Onsager's bound for 60 ions in an anisotropic harmonic trap

60 classical point ions move in three dimensions, each of charge q = 1. A pair at distance r has the energy qq′/r, and the trap gives each particle (x² + y² + 16z²)/2. Enclose the lowest energy E₀.

Bounds are rounded outwards (lower ones down, upper ones up), and the balanced spring constants down. Gaps come from the printed bounds.

Onsager's idea is to smear each charge over a ball of radius a. By Newton's theorem that can only lower the repulsions, and it adds the self-energy 3q²/(5a). The result is a charged fluid, whose energy is convex in its density, so it can't lie below the fluid's equilibrium.

The fluid. A uniform ellipsoid with charge Q = 60 cancels the trap if its semi-axes have the product 3Q/18 = 10 and its depolarizing factors are 1/18, 1/18 and 8/9. The semi-axes X, Y, Z = 5.04688, 5.04688, 0.39261 balance spring constants of 0.99999, 0.99999, 15.99970, just below the true ones, which keeps the bound valid. Its energy is 0.9Q² R_F(X², Y², Z²) = 3240 × 0.2967106 ≈ 961.342, with Carlson's elliptic integral.

Smearing also raises a particle's trap energy by (9/5)qa². The two costs are least at a³ = (1/6)q, when the ball has the fluid's density, and then total 0.9q²/a. So a = 0.5503, and with the unrounded a each particle costs 1.63541. Subtracting 98.125 gives E₀ ≥ 863.21.

The best of 300 numerical descents gives 863.21 ≤ E₀ ≤ 869.92. Smearing adds 3.634 to each of its second moments Σqx², which the table compares with the fluid's.
axis | fluid's edge | farthest particle | fluid's moment | crystal's | smeared crystal's
x | 5.05 | 4.14 | 305.7 | 289.9 | 293.5
y | 5.05 | 4.05 | 305.7 | 290.1 | 293.7
z | 0.39 | 0.00 | 1.850 | 0 | 3.634

Overlapping balls account for 0.2% of the gap (uncertified, from unrounded values): 78 pairs within 1.10, the closest at 0.91. The rest is the smeared crystal's energy above the fluid's. Relative to the correlation energy, 91.42, by which the crystal undercuts the 961.342 of the fluid, the gap is 7.3%. Other shapes, each at its best size, do no better:
smearing | lower bound | gap
hollow spheres | 858.3 | 13%
Gaussian clouds | 859.8 | 11%

By the virial theorem the trap holds a third of E₀, so in any ground state its energy is between 287.73 and 289.98.